Bound states of a waveguide junction with three leads

← A →
· ↓ ·

The lettered column is 2 wide, and the row is 3 high. Each arrow continues its row or column to infinity. With hard walls, bound the eigenvalues λₙ of −∇² below the continuum.

Bounds are rounded outwards (lower ones down, upper ones up). Gaps and percentages come from the printed numbers.

The leads are 2 and 3 wide, so the continuum's edge is π²/9 = 1.096623. Cutting off the leads and separating these pieces, with Neumann conditions on all sides that aren't entirely wall, can only lower any level that lies below the edge:

piece | size | hard on | levels/π²
A | 2×3 | top | 0 + (1/6)² = 1/36; too high: 0 + (1/2)² = 1/4

With one value below 1/9, at most one level lies there. Hard walls around A give 13/36, too high to show binding.

Cut each lead off. A hard wall at the cut raises the levels. A Robin wall with the coefficient κ = √(t − ε), where t is that lead's threshold, can only lower any level that lies below the energy ε. With ε at the edge, finite elements (Lehmann–Goerisch from below, Ritz from above) bracket the count:

lead kept, in widths | Robin levels ≥ | hard levels ≤ | count | time
0 | 0.7052, 3.118 | 3.566 | 0 to 1 | 0.2 s
1/2 | 0.9839, 1.481 | 1.301 | 0 to 1 | 0.2 s
3/2 | 1.029, 1.177 | 1.069, 1.420 | 1 | 0.4 s

Putting ε at the level gives the lower bound below, and trial tails that decay at the rate κ give the upper one. Binding is the edge minus the upper bound.

n | widest lead's κ | lower | upper | binding/edge | gap/binding
1 | 0.2303 | 1.04350 | 1.04353 | 4.84% | 0.057%

So exactly one level lies below the edge.